Raising a lower bound a few operators at a time: 8 electrons in 7 orbitals of aniline

Aniline (C₆H₇N, SMILES Nc1ccccc1, with its heavy atoms numbered from the left). Bond lengths in Å: C2–C3, C5–C6, C2–C7 1.39; C3–C4, C6–C7 1.38; C3–H10 1.08. We keep 8 electrons in 7 localized RHF/6-31G orbitals, and freeze the other 42. Filled in the mean field: 1 = σ(C3–H10), 2 = sp(N), 3 = π(C2–C3–C4), 4 = π(C2–C7–C6). Empty: 5 = πy*(C5–C6–C7), 6 = π*(C3–C2–C7), 7 = σ*(C3–H10).

Let a_p and b_p remove an up and a down electron from orbital p, and E_pq = a_p†a_q + b_p†b_q. Then H = Σ h_pq E_pq + ½ Σ (pq|rs) (E_pq E_rs − δ_qr E_ps) is defined by these rounded integrals, with h_pq = h_qp and (pq|rs) = (qp|rs) = (rs|pq). Any others are set to zero. That can drop small repulsion integrals, apart from their mean field, which we add to h. With that and the rounding, this H is only a model of the active space. Energies are in millihartree.
h11 = −2878, h22 = −2354, h33 = −2416, h44 = −2058, h55 = −1449, h66 = −2083, h77 = −1974, h12 = 1, h17 = −194, h23 = 32, h24 = 58, h25 = −15, h26 = −26, h34 = −177, h35 = 126, h36 = −37, h45 = −88, h46 = 155, h56 = 87
(11|11) = 689, (11|22) = 205, (11|33) = 375, (11|44) = 186, (11|55) = 175, (11|66) = 294, (11|77) = 647, (22|22) = 652, (22|33) = 211, (22|44) = 211, (22|55) = 160, (22|66) = 308, (22|77) = 200, (33|33) = 401, (33|44) = 248, (33|55) = 231, (33|66) = 339, (33|77) = 376, (44|44) = 401, (44|55) = 355, (44|66) = 339, (44|77) = 189, (55|55) = 442, (55|66) = 261, (55|77) = 178, (66|66) = 448, (66|77) = 296, (77|77) = 656
(13|13) = 20, (17|17) = 160, (26|26) = 36, (34|34) = 24, (35|35) = 22, (36|36) = 63, (37|37) = 13, (45|45) = 73, (46|46) = 63, (56|56) = 28
(11|23) = 13, (11|26) = 19, (11|34) = 12, (11|35) = −55, (11|36) = 73, (11|46) = −30, (11|56) = −31, (22|25) = 15, (22|26) = −97, (22|34) = 35, (22|36) = −39, (22|45) = 24, (22|46) = −39, (33|17) = 78, (33|26) = 28, (33|34) = 14, (33|35) = −40, (33|36) = 37, (33|46) = −37, (33|56) = −22, (44|17) = 27, (44|26) = 28, (44|34) = 14, (44|35) = 22, (44|36) = −37, (44|45) = 40, (44|46) = 37, (44|56) = 49, (55|17) = 26, (55|26) = 23, (55|34) = −22, (55|35) = 43, (55|45) = −39, (55|46) = 43, (55|56) = 19, (66|17) = 55, (66|23) = −12, (66|24) = −12, (66|26) = 28, (66|34) = 52, (66|35) = −19, (66|36) = −50, (66|45) = 45, (66|46) = −50, (66|56) = 19, (77|23) = 13, (77|26) = 20, (77|34) = 12, (77|35) = −54, (77|36) = 73, (77|46) = −30, (77|56) = −31
(13|16) = 14, (13|37) = 14, (17|35) = −15, (17|36) = 25, (23|36) = 14, (24|46) = 14, (34|36) = −22, (34|45) = 20, (34|46) = −22, (35|36) = −16, (35|45) = −16, (35|46) = 12, (36|46) = 21, (36|56) = −18, (45|46) = 18, (45|56) = 27, (46|56) = 22

E₀ is the lowest energy of this finite-basis H for 8 electrons with total spin 0. ⟨H⟩ is linear in the moments γ_pq = ⟨E_pq⟩ and Γ(pq|rs) = ⟨E_pq E_rs⟩ − δ_qr γ_ps, the spin-free one- and two-electron reduced density matrices (RDMs). As H is real, we can take the state to be real, with γ_pq = γ_qp and Γ(pq|rs) = Γ(rs|pq) = Γ(qp|sr). Minimizing ⟨H⟩ over all values of the moments that meet a chosen set of necessary conditions is a semidefinite program, and gives a lower bound (the variational 2-RDM method, or bootstrap).

Our operators are the excitations E_pq, the triplet excitations M_pq = √6 b_p†a_q, the singlet pairs S_pq = b_q a_p + b_p a_q, the triplet pairs T_pq = √6 a_q a_p, the hole pairs S† and T†, and c_p = √2 a_p and c†. The square roots only clear fractions. Averaging a state over all directions of its spin leaves γ and Γ unchanged, so we always do so, for trial states too. Then γ and Γ determine the averages of our operators' products. Normal ordering gives
⟨E_pq†E_rs⟩ = δ_pr γ_qs + Γ(qp|rs)
⟨M_pq†M_rs⟩ = 3δ_pr γ_qs − Γ(qp|rs) − 2Γ(qs|rp)
⟨S_pq†S_rs⟩ = Γ(pr|qs) + Γ(ps|qr)
For holes, add 2δ_pq w_rs + 2δ_rs w_pq − δ_ps w_rq − δ_rq w_ps to each Γ(pq|rs), where w = δ − γ.

The N-representability conditions that we impose are:
- Sum rules, two for the number of electrons and one for the total spin: Σ γ_pp = 8, Σ_r Γ(pq|rr) = 7γ_pq and Σ_r Γ(pr|rq) = −2γ_pq.
- Box bounds: 0 ≤ γ_pp ≤ 2, 0 ≤ Γ(pp|qq) ≤ 4, and any other γ is within ±1 and Γ within ±2.
- ⟨A†A⟩ ≥ 0 for each single operator A above.
- The square O†O has ⟨O†O⟩ ≥ 0 for every real combination O of the operators in a chosen basis, so that their moment matrix ⟨A†B⟩ is positive semidefinite. It has a block for each type of operator, and the constant 1 counts as type E. Complete blocks give the P (S, T), Q (S†, T†) and G (E, M) conditions.

This H is small enough to diagonalize, so we do that first. To make a trial state, we take the main kets of the exact lowest state, and optimize and round their amplitudes. This trial state, which we don't normalize, gives an upper bound. In its kets, pq creates the singlet pair a_p†b_q† + a_q†b_p†, and pp creates a_p†b_p†.
ψ = 500|11 22 33 44⟩ − 44|22 33 44 77⟩ − 41|11 22 33 55⟩ − 34|11 22 44 66⟩ − 27|11 22 33 66⟩ − 15|11 22 34 55⟩ + 14|11 22 44 56⟩ + 13|11 22 34 66⟩ − 12|11 22 44 55⟩ − 12|11 33 44 66⟩ − 10|11 22 33 56⟩ − 9|11 22 36 44⟩ − 8|11 22 35 46⟩ − 7|17 22 36 44⟩ − 6|11 22 33 45⟩ + 6|11 22 35 44⟩ + 5|11 22 55 66⟩ + 5|17 22 35 44⟩ + 4|22 33 55 77⟩ − 3|11 22 44 77⟩ + 3|22 44 66 77⟩ + 2|11 22 36 55⟩ + 2|11 22 45 66⟩ + 2|11 23 44 66⟩ + 2|22 33 66 77⟩ + |22 34 55 77⟩ − |22 34 66 77⟩ − |22 44 56 77⟩
Its energy is U ≈ −11648.572, and its correlation energy, counted from its first ket, is 36. The orbitals hold 1.98, 2.00, 1.98, 1.97, 0.02, 0.02 and 0.02 electrons, each rounded separately. By the gap we mean U minus the lower bound, and by a gain or loss a rise or fall of the lower bound. We also solve with complete blocks beforehand, and use that bound and E₀ to judge our progress and decide when to stop.

We start with the operators that come nearest to annihilating ψ, those whose ⟨A†A⟩ in ψ is under 0.5 times its average over all states with this number and spin:
Block E: all but the constant, E11, E22, E33, E44, E51, E52, E53, E54, E61, E62, E63, E64, E71, E72, E73 and E74
Block M: all but M51, M52, M53, M54, M61, M62, M63, M64, M71, M72, M73 and M74
Block S: all but S11, S12, S13, S14, S22, S23, S24, S33, S34 and S44
Block S†: all but S55†, S56†, S57†, S66†, S67† and S77†
Block T: all but T12, T13, T14, T23, T24 and T34
Block T†: all but T56†, T57† and T67†
Block c: c5, c6, c7
Block c†: c1†, c2†, c3†, c4†
The bound is then −12979.

At each step we look for single operators or small groups that would rule out the current minimizer, and shortlist them, mainly by cheap estimates that use ψ. We try each candidate by solving again, and keep the one that raises the bound most per operator. Those that we show or work through are picked afterwards: the winner, and a sample that favours large gains and violations. Choices are made before rounding, and ties or very near ties are broken arbitrarily. Gains, losses and computed bounds follow from the rounded gaps, so a very small gain or loss shows as zero. Moments, matrix entries, weights and other diagnostics are each rounded from unrounded values, so they can disagree in the last digits, or show as zero when small. Numbers are computed in floating point unless they are called proved. Proved bounds are rounded outwards, and the windows between them come from the printed numbers, as do percentages. By the minimizer we mean the optimal moments, taken near their analytic centre if they aren't unique.

In tables, O combines the new operators, and perhaps some already in the basis, so that its square has a negative average at the minimizer.

Steps 1 to 6, showing only what we keep:
step | gap | add | O | ⟨O†O⟩ | in ψ | gain
1 | 1330 | E71 | E17 − E35 + E71 | −6.0 | 1.6 | 446
2 | 884 | S66† | S33† + S44† + S66† | −12 | 3.1 | 391
3 | 493 | M54 | M35 − M46 + M54 | −18 | 5.4 | 260
4 | 233.0 | E53 | E35 + E53 − 0.9 E36 | −5.7 | 1.8 | 128.3
5 | 104.7 | S77† | S33† + 0.7 S77† | −3.7 | 1.9 | 47.0
6 | 57.7 | S44 | S55 + 0.9 S66 + 0.4 S44 | −0.56 | 0.32 | 15.0

The dual solution is a certificate: it writes ⟨H⟩ as the bound plus nonnegative terms, such as weighted squares. A term's slack is its value in ψ, so the slacks add up to the gap and show where the bound, or ψ, falls short. In a tight certificate, an operator's square can therefore have a large weight only if the operator nearly annihilates ψ. A certificate's split into squares isn't unique, so squares that we quote in different places can come from different splits. If a square averages to −v at the minimizer, forcing it up to zero should raise the bound by about kv²/2, where k is its stiffness. A new operator often gains more than that, since it allows other squares too. One extra solve gives the stiffness of every square: 1/k = gᵀ(∇²Φ)⁻¹g, where g is the gradient of that average with respect to the independent moments, and Φ = −μ Σ log det is the interior-point solver's barrier, summed over the blocks and scalar inequalities, at the central path's point with μ = gap/200.

Step 7. The gap is 42.7. We try 26 candidates, and show 10.
Slack in each block or other part of the certificate, leaving out any that rounds to zero: E 19.1, M 5.7, S 3.9, S† 11.3, T 0.8, T† 1.9.
Terms with most slack, taking at most one from each block: the square of E36 + 0.67 E17 + 0.38 E77 − 0.38 E35 + … with weight 101 has 11; the square of S33† + 0.71 S44† + 0.54 S34† + 0.51 S22† + … with weight 52 has 6.
(a) The minimizer has Γ(36|45) = 0.62 (0.03 in ψ; coefficient 0 in ⟨H⟩). For A = M46, B = M35, C = M53 and D = M54,
⟨A†A⟩ = 3γ66 − 2Γ(44|66) − Γ(46|64) = 0.13
⟨A†B⟩ = −2Γ(34|65) − Γ(35|64) = −0.013, ⟨B†B⟩ = 3γ55 − 2Γ(33|55) − Γ(35|53) = 0.12
⟨A†C⟩ = −Γ(35|46) − 2Γ(36|45) = −0.93, ⟨B†C⟩ = −3Γ(35|35) = 0.52, ⟨C†C⟩ = 3γ33 − 2Γ(33|55) − Γ(35|53) = 5.62
⟨A†D⟩ = −3Γ(45|46) = 0.28, ⟨B†D⟩ = −3Γ(35|45) = −0.51, ⟨C†D⟩ = 3γ34 − 2Γ(34|55) − Γ(35|54) = −0.01, ⟨D†D⟩ = 3γ44 − 2Γ(44|55) − Γ(45|54) = 5.74
So O = A − 0.7B + 0.2C − 0.1D has ⟨O†O⟩ = −0.16, against 0.25 in ψ.
Adding M53 would give the enlarged matrix the lowest eigenvalue −0.21, whose eigenvector's square has stiffness 10, which suggests a gain of 0.2. It gains 1.8.
(b) The minimizer has Γ(36|45) = 0.62 (0.03 in ψ; coefficient 0 in ⟨H⟩), γ33 = 1.92, γ55 = 0.08, γ77 = 0.05, Γ(17|36) = −0.34, Γ(17|54) = 0.01, Γ(17|71) = 0.00, Γ(36|63) = 0.00 and Γ(45|54) = 0.00. For O = E45 − 0.6 E17 − 0.4 E63,
⟨O†O⟩ = [γ55 + Γ(45|54)] + 0.36[γ77 + Γ(17|71)] + 0.16[γ33 + Γ(36|63)] − 1.2Γ(17|54) − 0.8Γ(36|45) + 0.48Γ(17|36) = 0.08 + 0.02 + 0.31 − 0.01 − 0.50 − 0.16 = −0.26, against 0.29 in ψ.
Adding E63 would give eigenvalue −0.24 and stiffness 24, so we expect 0.7. It gains 10.4.
Gains from other candidates: E64 → 2.7; E74 → 0.1; M63 → 0.6; M71 → 0.2; S11 → 5.6; S33 → 2.4; S55† → 5.7; T67† → 0.0.
We keep E63, which moves an electron from π(C2–C3–C4) to π*(C3–C2–C7). The new certificate has E63 in the square of E17 + 0.64 E36 − 0.28 E35 + 0.13 E63 + …, with weight 125, and its cross terms with E63 supply 34 of the coefficient 50 of Γ(17|36) in ⟨H⟩.

Step 8. The gap is 32.3. We try 29 candidates, and show 10.
(a) The minimizer has Γ(44|44) = 1.88 (1.97 in ψ) and Γ(45|45) = −0.29 (−0.16 in ψ; coefficient 73 in ⟨H⟩, counting every term with this moment). For A = S44† and B = S55†,
⟨A†A⟩ = 4 − 4γ44 + 2Γ(44|44) = 0.066
⟨A†B⟩ = 2Γ(45|45) = −0.57, ⟨B†B⟩ = 4 − 4γ55 + 2Γ(55|55) = 3.76
So O = A + 0.15B has ⟨O†O⟩ = −0.020, against 0.033 in ψ.
Adding S55† would give eigenvalue −0.13 and stiffness 140, so we expect 1.2. It gains 6.4.
(b) The minimizer has Γ(17|17) = −0.29 (−0.17 in ψ; coefficient 160 in ⟨H⟩), Γ(77|77) = 0.000 (0.015 in ψ) and Γ(11|11) = 1.95. For O = S77 + 0.1 S11,
⟨O†O⟩ = 2Γ(77|77) + 0.02Γ(11|11) + 0.4Γ(17|17) = 0.000 + 0.039 − 0.116 = −0.077, against 0.0009 in ψ.
Adding S11 would give eigenvalue −0.084 and stiffness 550, so we expect 1.9. It gains 4.1.
(c) The minimizer has Γ(11|55) = 0.14 (0.04 in ψ) and Γ(55|77) = 0.07 (0.00 in ψ). For A = E77, B = E11, C = E44 and D = E55,
⟨A†A⟩ = γ77 + Γ(77|77) = 0.05
⟨A†B⟩ = Γ(11|77) = 0.00, ⟨B†B⟩ = γ11 + Γ(11|11) = 3.90
⟨A†C⟩ = Γ(44|77) = 0.09, ⟨B†C⟩ = Γ(11|44) = 3.81, ⟨C†C⟩ = γ44 + Γ(44|44) = 3.80
⟨A†D⟩ = Γ(55|77) = 0.07, ⟨B†D⟩ = Γ(11|55) = 0.14, ⟨C†D⟩ = Γ(44|55) = 0.02, ⟨D†D⟩ = γ55 + Γ(55|55) = 0.13
So O = A + 0.8B − 0.8C − 0.8D has ⟨O†O⟩ = −0.23, against 0.014 in ψ.
Adding E11 and E44 would give eigenvalue −0.11 and stiffness 810, so we expect 4.9. They gain 16.7, and separately they gain 1.4 and 0.4.
Gains from other candidates: the constant → 0.8; E11 → 1.4; E44 → 0.4; E54 → 1.8; E62 → 0.1; M53 → 2.8; M73 → 0.1.
We keep E11 and E44. The sum E11 + E77 counts the electrons in σ(C3–H10) and σ*(C3–H10) together, and that number fluctuates much less than its parts: its variance is 0.00014 in ψ, against 0.031 for E11 alone. The new certificate has E11 in the square of E77 + 0.81 E11 − 0.8 E44 − 0.69 E55 + …, with weight 104.

Step 9. The gap is 15.62. We try 25 candidates, and show 9.
Slack by part: E 5.5, M 4.5, S 1.8, S† 3.6, T† 0.2.
Terms with most slack: the square of E35 + 0.99 E46 − 0.72 E36 + 0.68 E55 + … with weight 41 has 2.8; the square of S33† + 0.82 S34† + 0.79 S22† + 0.75 S44† + … with weight 41 has 2.2; the square of M45 − 0.52 M35 + 0.23 M36 − 0.23 M33 + … with weight 40 has 1.9.
(a) The minimizer has Γ(35|35) = −0.18 (−0.05 in ψ; coefficient 22 in ⟨H⟩) and Γ(33|55) = 0.047 (0.034 in ψ). For A = M35, B = M53 and C = M54,
⟨A†A⟩ = 3γ55 − 2Γ(33|55) − Γ(35|53) = 0.057
⟨A†B⟩ = −3Γ(35|35) = 0.55, ⟨B†B⟩ = 3γ33 − 2Γ(33|55) − Γ(35|53) = 5.79
⟨A†C⟩ = −3Γ(35|45) = −0.36, ⟨B†C⟩ = 3γ34 − 2Γ(34|55) − Γ(35|54) = −0.01, ⟨C†C⟩ = 3γ44 − 2Γ(44|55) − Γ(45|54) = 5.85
So O = A − 0.1B + 0.06C has ⟨O†O⟩ = −0.017, against 0.045 in ψ.
Adding M53 would give eigenvalue −0.075 and stiffness 180, so we expect 0.51. It gains 1.83.
(b) The minimizer has Γ(35|35) = −0.18 (−0.05 in ψ; coefficient 22 in ⟨H⟩) and Γ(46|46) = −0.19 (−0.11 in ψ; coefficient 63 in ⟨H⟩). For A = S44†, B = S33†, C = S55† and D = S66†,
⟨A†A⟩ = 4 − 4γ44 + 2Γ(44|44) = 0.057
⟨A†B⟩ = 2Γ(34|34) = 0.032, ⟨B†B⟩ = 4 − 4γ33 + 2Γ(33|33) = 0.07
⟨A†C⟩ = 2Γ(45|45) = −0.45, ⟨B†C⟩ = 2Γ(35|35) = −0.37, ⟨C†C⟩ = 4 − 4γ55 + 2Γ(55|55) = 3.88
⟨A†D⟩ = 2Γ(46|46) = −0.38, ⟨B†D⟩ = 2Γ(36|36) = −0.38, ⟨C†D⟩ = 2Γ(56|56) = 0.04, ⟨D†D⟩ = 4 − 4γ66 + 2Γ(66|66) = 3.89
So O = A + 0.8B + 0.2C + 0.2D has ⟨O†O⟩ = −0.11, against 0.073 in ψ.
Adding S55† would give eigenvalue −0.081 and stiffness 300, so we expect 1.0. It gains 3.27.
Gains from other candidates: E33 → 0.99; E54 → 1.42; E64 → 1.77; M53 and M63 → 3.46; M63 → 1.22; M71 → 0.76; S33 → 2.65.
We keep S55†, which puts a singlet pair into πy*(C5–C6–C7). To see why S44† and S55† go together, note that S44†|11 22 33 55⟩ = S55†|11 22 33 44⟩. These kets have amplitudes −41 and 500 in ψ, so they cancel in S44† + 0.082 S55†. Its square averages to 0.015 in ψ, against 0.041 for S44† alone. The new certificate has S55† in the square of S44† − 0.48 S34† + 0.4 S46† + 0.12 S55† + …, with weight 63, and its cross terms with S55† supply 31 of the coefficient 73 of Γ(45|45) in ⟨H⟩.

Step 10. The gap is 12.35. We try 25 candidates, and show 10.
(a) The minimizer has Γ(35|36) = 0.16 (0.05 in ψ; coefficient −32 in ⟨H⟩) and Γ(35|46) = −0.16 (−0.06 in ψ; coefficient 24 in ⟨H⟩). For A = S33†, B = S34† and C = S56†,
⟨A†A⟩ = 4 − 4γ33 + 2Γ(33|33) = 0.055
⟨A†B⟩ = −2γ34 + 2Γ(33|34) = 0.004, ⟨B†B⟩ = 2 − γ33 − γ44 + Γ(33|44) + Γ(34|43) = 0.020
⟨A†C⟩ = 2Γ(35|36) = 0.32, ⟨B†C⟩ = Γ(35|46) + Γ(36|45) = −0.18, ⟨C†C⟩ = 2 − γ55 − γ66 + Γ(55|66) + Γ(56|65) = 1.95
So O = A − B − 0.2C has ⟨O†O⟩ = −0.055, against 0.051 in ψ.
Adding S56† would give eigenvalue −0.071 and stiffness 180, so we expect 0.45. It gains 1.71.
(b) The minimizer has Γ(35|46) = −0.16 (−0.06 in ψ; coefficient 24 in ⟨H⟩). For A = M36, B = M45, C = M63 and D = M54,
⟨A†A⟩ = 3γ66 − 2Γ(33|66) − Γ(36|63) = 0.080
⟨A†B⟩ = −2Γ(34|56) − Γ(36|54) = 0.001, ⟨B†B⟩ = 3γ55 − 2Γ(44|55) − Γ(45|54) = 0.090
⟨A†C⟩ = −3Γ(36|36) = 0.50, ⟨B†C⟩ = −2Γ(35|46) − Γ(36|45) = 0.34, ⟨C†C⟩ = 3γ33 − 2Γ(33|66) − Γ(36|63) = 5.86
⟨A†D⟩ = −2Γ(35|46) − Γ(36|45) = 0.34, ⟨B†D⟩ = −3Γ(45|45) = 0.55, ⟨C†D⟩ = −2Γ(34|56) − Γ(36|54) = 0.00, ⟨D†D⟩ = 3γ44 − 2Γ(44|55) − Γ(45|54) = 5.87
So O = A + B − 0.14C − 0.1D has ⟨O†O⟩ = −0.068, against 0.051 in ψ.
Adding M63 would give eigenvalue −0.10 and stiffness 31, so we expect 0.16. It gains 1.84.
Gains from other candidates: the constant → 1.21; E33 → 0.89; E64 → 1.33; M53 → 0.84; M53, M63 and M64 → 4.35; M64 → 0.84; S11 → 1.16; S33 → 1.11.
We keep M63, which moves an electron from π(C2–C3–C4) to π*(C3–C2–C7) and flips its spin.

Step 11. The gap is 10.51. We try 26 candidates.
Slack by part: E 3.4, M 2.9, S 1.2, S† 2.7, T† 0.3.
The off-diagonal moments that lower the minimizer's energy most, relative to ψ, are Γ(22|26) = 0.018 (0.000 in ψ; coefficient −194 in ⟨H⟩), Γ(46|46) = −0.15 (−0.11 in ψ; coefficient 63 in ⟨H⟩), Γ(17|17) = −0.190 (−0.174 in ψ; coefficient 160 in ⟨H⟩) and Γ(36|36) = −0.17 (−0.13 in ψ; coefficient 63 in ⟨H⟩).
As a check, we then solve for each operator not yet in block E, with these gains: the constant → 1.10; E22 → 0.98; E33 → 0.76; E51 → 0.00; E52 → 0.01; E54 → 0.41; E61 → 0.00; E62 → 0.05; E64 → 1.18; E72 → 0.00; E73 → 0.10; E74 → 0.01.
And for each not yet in block M: M51 → 0.00; M52 → 0.00; M53 → 0.85; M61 → 0.00; M62 → 0.08; M64 → 1.43; M71 → 0.58; M72 → 0.00; M73 → 0.14; M74 → 0.00.
And for each not yet in block S: S11 → 0.99; S12 → 0.00; S13 → 0.00; S14 → 0.00; S22 → 0.12; S23 → 0.01; S24 → 0.02; S33 → 0.90; S34 → 0.46.
And for each not yet in block S†: S56† → 0.84; S57† → 0.00; S67† → 0.01.
And for each not yet in block T†: T56† → 0.01; T57† → 0.00; T67† → 0.00.
The best of these is also the best of our candidates. We keep M64, which moves an electron from π(C2–C7–C6) to π*(C3–C2–C7) and flips its spin. Note that M46|11 22 33 66⟩ = −M64|11 22 33 44⟩. These kets have amplitudes −27 and 500 in ψ, so they cancel in M46 − 0.054 M64. Its square averages to 0.0070 in ψ, against 0.024 for M46 alone.

Step 12. The gap is 9.08. We try 25 candidates, and show 9.
Terms with most slack: the square of E77 + 0.66 E11 − 0.66 E66 − 0.66 E44 + … with weight 58 has 1.0; the square of S33† + 0.9 S22† + 0.48 S11† + 0.35 S44† + … with weight 37 has 1.0; the square of M46 + 0.98 M36 − 0.87 M44 + 0.68 M45 + … with weight 18 has 0.7.
add | lowest eigenvector of the enlarged matrix | eigenvalue −v | eigenvector's square in ψ | k | kv²/2 | gain
1 | 0.5 E77 − 0.4 E17 + 0.3 E11 − 0.6 + … | −0.0031 | 0.0021 | 95000 | 0.46 | 1.00
E33 | 0.6 E17 + 0.4 E33 − 0.4 E77 + 0.3 E66 + … | −0.012 | 0.0046 | 3900 | 0.28 | 0.72
E64 | 0.7 E46 + 0.5 E35 + 0.3 E36 + 0.1 E64 + … | −0.017 | 0.0068 | 2400 | 0.35 | 1.36
M53 | 0.7 M36 + 0.6 M45 − 0.4 M35 + 0.08 M53 + … | −0.031 | 0.013 | 730 | 0.35 | 1.08
M71 | 0.8 M17 + 0.4 M36 − 0.1 M45 − 0.09 M71 + … | −0.023 | 0.013 | 5.3 | <0.01 | 0.64
S22 | 0.7 S66 − 0.4 S36 + 0.3 S56 + 0.03 S22 + … | −0.0041 | 0.012 | 11 | <0.01 | 0.11
S33 | 0.7 S66 + 0.5 S77 + 0.4 S55 + 0.1 S33 + … | −0.038 | 0.021 | 520 | 0.38 | 0.98
S34 | 0.8 S55 − 0.3 S66 − 0.2 S45 − 0.1 S34 + … | −0.012 | 0.0036 | 2000 | 0.14 | 0.38
S67† | 0.9 S13† + 0.2 S37† + 0.2 S12† + 0.06 S67† + … | −0.0066 | 0.0069 | 37 | <0.01 | 0.03
We keep E64, which moves an electron from π(C2–C7–C6) to π*(C3–C2–C7). Note that E46|11 22 33 66⟩ = E64|11 22 33 44⟩. These kets have amplitudes −27 and 500 in ψ, so they cancel in E46 + 0.054 E64. Its square averages to 0.0043 in ψ, against 0.010 for E46 alone. The new certificate has E64 in the square of E46 + 0.56 E36 + 0.41 E55 + 0.09 E64 + …, with weight 100, and its cross terms with E64 supply 19 of the coefficient 63 of Γ(46|46) in ⟨H⟩.

Step 13. The gap is 7.72. We try 25 candidates, and show 7.
Slack by part: E 2.8, M 1.9, S 0.7, S† 1.9, T† 0.4.
Off the diagonal, the energy is lowered most by γ35 = 0.004 (0.021 in ψ; coefficient 252 in ⟨H⟩), Γ(36|36) = −0.17 (−0.13 in ψ; coefficient 63 in ⟨H⟩) and Γ(17|33) = −0.014 (0.001 in ψ; coefficient 156 in ⟨H⟩).
add | eigenvector | −v | in ψ | k | kv²/2 | gain
1 | 0.5 E77 − 0.4 E17 + 0.3 E11 − 0.6 + … | −0.0032 | 0.0021 | 100000 | 0.51 | 1.13
M53 | 0.7 M36 + 0.6 M45 − 0.4 M35 + 0.07 M53 + … | −0.030 | 0.013 | 84 | 0.04 | 0.84
S11 | 0.9 S77 − 0.3 S17 − 0.2 S36 + 0.09 S11 + … | −0.023 | 0.0021 | 180 | 0.05 | 1.10
S23 | 0.5 S36 + 0.5 S17 + 0.4 S46 − 0.014 S23 + … | −0.00038 | 0.0074 | 4800 | <0.01 | 0.01
S33 | 0.7 S66 + 0.5 S77 − 0.4 S56 + 0.1 S33 + … | −0.039 | 0.022 | 480 | 0.37 | 0.61
S34 | 0.9 S55 − 0.3 S45 + 0.1 S36 − 0.09 S34 + … | −0.011 | 0.0042 | 2200 | 0.13 | 0.37
S56† | 0.9 S33† − 0.4 S44† + 0.1 S23† − 0.1 S56† + … | −0.027 | 0.023 | 700 | 0.26 | 0.74
We keep the constant.

Step 14. The gap is 6.59. We try 25 candidates, and show 9.
Terms with most slack: the square of S33† + 0.41 S25† + 0.38 S22† − 0.38 S26† + … with weight 36 has 0.9; the square of E77 + 0.84 E11 + 0.69 E36 − 0.77 + … with weight 141 has 0.8.
(a) The minimizer has Γ(36|36) = −0.165 (−0.135 in ψ; coefficient 63 in ⟨H⟩) and Γ(35|36) = 0.11 (0.05 in ψ; coefficient −32 in ⟨H⟩). For A = M36, B = M63, C = M53 and D = M64,
⟨A†A⟩ = 3γ66 − 2Γ(33|66) − Γ(36|63) = 0.0551
⟨A†B⟩ = −3Γ(36|36) = 0.494, ⟨B†B⟩ = 3γ33 − 2Γ(33|66) − Γ(36|63) = 5.86
⟨A†C⟩ = −3Γ(35|36) = −0.323, ⟨B†C⟩ = −2Γ(33|56) − Γ(35|63) = −0.02, ⟨C†C⟩ = 3γ33 − 2Γ(33|55) − Γ(35|53) = 5.85
⟨A†D⟩ = −3Γ(36|46) = 0.171, ⟨B†D⟩ = 3γ34 − 2Γ(34|66) − Γ(36|64) = 0.03, ⟨C†D⟩ = −2Γ(34|65) − Γ(35|64) = −0.02, ⟨D†D⟩ = 3γ44 − 2Γ(44|66) − Γ(46|64) = 5.86
So O = A − 0.1B + 0.05C − 0.03D has ⟨O†O⟩ = −0.0073, against 0.011 in ψ.
Adding M53 would give eigenvalue −0.030 and stiffness 18, so we expect 0.01. It gains 0.93.
(b) The minimizer has Γ(37|37) = −0.136 (−0.01 in ψ; coefficient 13 in ⟨H⟩), Γ(33|33) = 1.96, Γ(36|36) = −0.16, Γ(66|66) = 0.021, Γ(67|67) = −0.001 and Γ(77|77) = 0.009. For O = S77 + 0.8 S66 + 0.1 S33,
⟨O†O⟩ = 2Γ(77|77) + 1.28Γ(66|66) + 0.02Γ(33|33) + 3.2Γ(67|67) + 0.4Γ(37|37) + 0.32Γ(36|36) = 0.018 + 0.027 + 0.039 − 0.003 − 0.054 − 0.051 = −0.024, against 0.049 in ψ.
Adding S33 would give eigenvalue −0.031 and stiffness 420, so we expect 0.20. It gains 0.34.
Gains from other candidates: E22 → 0.52; E62 → 0.09; M62 → 0.10; M71 → 0.60; M73 → 0.08; S11 and S33 → 1.30; S56† → 0.84.
We keep M53, which moves an electron from π(C2–C3–C4) to πy*(C5–C6–C7) and flips its spin.

Step 15. The gap is 5.66. We try 27 candidates, and show 9.
Slack by part: E 1.9, M 1.4, S 0.5, S† 1.7, T† 0.2.
Off the diagonal, the energy is lowered most by γ35 = 0.008 (0.021 in ψ; coefficient 252 in ⟨H⟩), Γ(22|26) = 0.012 (0.000 in ψ; coefficient −194 in ⟨H⟩), Γ(36|36) = −0.162 (−0.135 in ψ; coefficient 63 in ⟨H⟩) and Γ(37|37) = −0.13 (−0.01 in ψ; coefficient 13 in ⟨H⟩).
add | eigenvector | −v | in ψ | k | kv²/2 | gain
E22 | 0.4 E17 + 0.4 E77 + 0.4 E11 − 0.4 E22 + … | −0.0025 | 0.0010 | 38000 | 0.12 | 0.53
E33 | 0.5 E17 − 0.4 E44 + 0.4 E33 + 0.4 E36 + … | −0.0029 | 0.0048 | 16000 | 0.07 | 0.53
E73 | E37 − 0.1 E76 + 0.1 E16 + 0.07 E73 + … | −0.0071 | 0.0090 | 1800 | 0.05 | 0.10
M62 | 0.8 M26 + 0.3 M45 + 0.3 M23 − 0.04 M62 + … | −0.0064 | 0.0063 | 53 | <0.01 | 0.13
M71 | 0.8 M17 − 0.3 M45 + 0.3 M46 − 0.09 M71 + … | −0.037 | 0.011 | 23 | 0.02 | 0.63
M73 | 0.8 M37 − 0.3 M15 − 0.2 M14 − 0.07 M73 + … | −0.018 | 0.027 | 340 | 0.06 | 0.09
S11, S33 | 0.9 S77 + 0.4 S66 − 0.2 S56 + 0.2 S55 + … | −0.046 | 0.015 | 4.3 | <0.01 | 1.39
S33 | 0.7 S66 + 0.6 S77 + 0.3 S55 + 0.1 S33 + … | −0.028 | 0.022 | 510 | 0.20 | 0.35
S56† | 0.8 S33† − 0.4 S44† − 0.1 S34† − 0.1 S56† + … | −0.017 | 0.018 | 1600 | 0.23 | 0.46
We keep S11 and S33. Note that S77|22 33 44 77⟩ = S11|11 22 33 44⟩. These kets have amplitudes −44 and 500 in ψ, so they cancel in S77 + 0.088 S11. Its square averages to 0.00028 in ψ, against 0.031 for S77 alone. The new certificate has S11 in the square of S77 + 0.09 S11 − 0.05 S17 + …, with weight 88, and its cross terms with S11 supply 31 of the coefficient 160 of Γ(17|17) in ⟨H⟩.

Step 16. The gap is 4.27. We try 26 candidates.
Terms with most slack: the square of S22† + 0.31 S44† + 0.17 S33† − 0.11 S26† + … with weight 135 has 0.5; the square of E77 + 0.94 E11 + 0.93 E17 − 0.78 E55 + … with weight 81 has 0.44; the square of M44 − 0.64 M34 − 0.59 M43 − 0.5 M46 + … with weight 14 has 0.32.
As a check, we then solve for each operator not yet in block E, with these gains: E22 → 0.61; E33 → 0.61; E51 → 0.00; E52 → 0.02; E54 → 0.13; E61 → 0.00; E62 → 0.14; E72 → 0.00; E73 → 0.00; E74 → 0.00.
And for each not yet in block M: M51 → 0.00; M52 → 0.00; M61 → 0.00; M62 → 0.12; M71 → 0.08; M72 → 0.00; M73 → 0.00; M74 → 0.00.
And for each not yet in block S: S12 → 0.00; S13 → 0.00; S14 → 0.00; S22 → 0.19; S23 → 0.01; S24 → 0.01; S34 → 0.27.
And for each not yet in block S†: S56† → 0.24; S57† → 0.00; S67† → 0.00.
And for each not yet in block T†: T56† → 0.02; T57† → 0.00; T67† → 0.00.
The best of these is also the best of our candidates. We keep E22, which counts the electrons in sp(N).

Step 17. The gap is 3.66. We try 24 candidates, and show 8.
add | eigenvector | −v | in ψ | k | kv²/2 | gain
E52 | 0.8 E17 + 0.3 E36 − 0.3 E46 − 0.021 E52 + … | −0.00085 | 0.0019 | 7800 | <0.01 | 0.02
E54 | 0.7 E45 − 0.4 E36 − 0.3 E35 + 0.1 E54 + … | −0.0061 | 0.0078 | 1500 | 0.03 | 0.10
E62 | 0.8 E26 + 0.3 E36 + 0.3 E46 + 0.04 E62 + … | −0.0016 | 0.0015 | 82 | <0.01 | 0.07
M71 | 0.7 M17 − 0.5 M35 − 0.3 M45 − 0.09 M71 + … | −0.036 | 0.0077 | 8.9 | 0.01 | 0.13
M73 | 0.5 M13 + 0.5 M15 − 0.5 M37 + 0.023 M73 + … | −0.0020 | 0.020 | 480 | <0.01 | 0.00
S22 | 0.9 S66 + 0.3 S55 − 0.2 S36 + 0.03 S22 + … | −0.0032 | 0.0032 | 4200 | 0.02 | 0.10
S34 | 0.8 S55 − 0.5 S66 + 0.2 S77 − 0.09 S34 + … | −0.012 | 0.0029 | 1900 | 0.14 | 0.37
S56† | 0.8 S33† − 0.5 S44† + 0.2 S17† − 0.09 S56† + … | −0.012 | 0.0044 | 2000 | 0.14 | 0.24
We keep S34, which takes a singlet pair from π(C2–C3–C4) and π(C2–C7–C6). The new certificate has S34 in the square of S55 − 0.69 S45 + 0.25 S35 − 0.06 S34 + …, with weight 54, and its cross terms with S34 supply −13 of the coefficient −32 of Γ(35|45) in ⟨H⟩.

Step 18. The gap is 3.29. We try 24 candidates, and show 7.
Slack by part: E 1.24, M 0.56, S 0.56, S† 0.74, T† 0.19.
(a) The minimizer has Γ(33|33) = 1.965 (1.974 in ψ) and Γ(45|45) = −0.185 (−0.162 in ψ; coefficient 73 in ⟨H⟩). For A = S44†, B = S33†, C = S55† and D = S56†,
⟨A†A⟩ = 4 − 4γ44 + 2Γ(44|44) = 0.0507
⟨A†B⟩ = 2Γ(34|34) = 0.0200, ⟨B†B⟩ = 4 − 4γ33 + 2Γ(33|33) = 0.033
⟨A†C⟩ = 2Γ(45|45) = −0.369, ⟨B†C⟩ = 2Γ(35|35) = −0.042, ⟨C†C⟩ = 4 − 4γ55 + 2Γ(55|55) = 3.93
⟨A†D⟩ = 2Γ(45|46) = −0.089, ⟨B†D⟩ = 2Γ(35|36) = 0.150, ⟨C†D⟩ = −2γ56 + 2Γ(55|56) = 0.01, ⟨D†D⟩ = 2 − γ55 − γ66 + Γ(55|66) + Γ(56|65) = 1.96
So O = A − 0.8B + 0.1C + 0.1D has ⟨O†O⟩ = −0.010, against 0.0067 in ψ.
Adding S56† would give eigenvalue −0.011 and stiffness 2400, so we expect 0.15. It gains 0.19.
(b) The minimizer has Γ(15|37) = 0.06 (−0.02 in ψ; coefficient 0 in ⟨H⟩) and Γ(13|57) = −0.0001 (0.0029 in ψ; coefficient 0 in ⟨H⟩). For A = M17, B = M35 and C = M71,
⟨A†A⟩ = 3γ77 − 2Γ(11|77) − Γ(17|71) = 0.048
⟨A†B⟩ = −2Γ(13|57) − Γ(17|53) = 0.007, ⟨B†B⟩ = 3γ55 − 2Γ(33|55) − Γ(35|53) = 0.023
⟨A†C⟩ = −3Γ(17|17) = 0.53, ⟨B†C⟩ = −2Γ(15|37) − Γ(17|35) = −0.15, ⟨C†C⟩ = 3γ11 − 2Γ(11|77) − Γ(17|71) = 5.94
So O = A − 0.7B − 0.1C has ⟨O†O⟩ = −0.018, against 0.0080 in ψ.
Adding M71 would give eigenvalue −0.030 and stiffness 6.1, so we expect less than 0.01. It gains 0.14.
Gains from other candidates: E54 → 0.09; E61 → 0.00; M62 → 0.07; M73 → 0.00; S24 → 0.02.
We keep S56†, which puts a singlet pair into πy*(C5–C6–C7) and π*(C3–C2–C7). The new certificate has S56† in the square of S33† − 0.94 S44† + 0.83 S36† − 0.09 S56† + …, with weight 14, and its cross terms with S56† supply −5.2 of the coefficient −32 of Γ(35|36) in ⟨H⟩.

With 20 operators added, the bound is −11651.67 and the gap is 3.10. We stop here, because little is left to gain in this way.

To judge what completing one block would gain, we can add up kv²/2 over the negative eigenvectors that it would have at the last minimizer:
block | lowest eigenvalue | Σ kv²/2 | gain
E | −0.0068 | 0.02 | 0.13
M | −0.021 | <0.01 | 0.24
S | −0.0048 | 0.14 | 0.18
S† | −0.0013 | <0.01 | 0.00
T | 0.0010 | 0 | 0.00
T† | −0.00037 | <0.01 | 0.00
Completing every block, which gives all of P, Q and G, would leave a gap of 2.612. Adding the T1 and T2 conditions as well, ⟨O†O + OO†⟩ ≥ 0 for every cubic O, would leave 0.369.

To see which of the first 17 choices still matter, we take each out of the final basis in turn:
operators | gain when added | loss if removed now
E71 | 446 | 9.01
S66† | 391 | 72.2
M54 | 260 | 1.63
E53 | 128.3 | 3.77
S77† | 47.0 | 1.39
S44 | 15.0 | 1.90
E63 | 10.4 | 8.82
E11, E44 | 16.7 | 9.89
S55† | 3.27 | 1.09
M63 | 1.84 | 1.68
M64 | 1.43 | 0.85
E64 | 1.36 | 0.84
1 | 1.13 | 0.38
M53 | 0.93 | 0.65
S11, S33 | 1.39 | 1.25
E22 | 0.61 | 0.69
S34 | 0.37 | 0.32

The sum-of-squares certificate for the conditions that we chose, rounded to rational numbers and verified in exact arithmetic, proves E₀ ≥ −11651.68. These are some of its main squares:
weight | operator | slack
494 | E17 − 0.12 E11 − 0.11 E22 + 0.6 + … | 0.17
172 | E77 + 0.96 E11 − 0.39 E44 − 0.68 + … | 0.35
103 | S11† + 0.09 S77† + 0.07 S36† + 0.06 S33† + … | 0.03
77 | S44† + 0.23 S33† − 0.19 S34† + 0.13 S35† + … | 0.10
63 | S55 + 0.38 S56 + 0.37 S46 + 0.28 S66 + … | 0.14
28 | M36 + 0.56 M45 + 0.52 M46 + 0.39 M55 + … | 0.09
Since E17 puts an electron into the nearly full σ(C3–H10), it nearly annihilates ψ, and its square averages to only 0.018 there.

With the trial state, we have proved −11651.68 ≤ E₀ ≤ −11648.57, a window of 3.11, or 8.6% of ψ's correlation energy. Our earlier diagonalization gave E₀ ≈ −11648.91, so the lower bound is off by 2.77 and the upper by 0.34.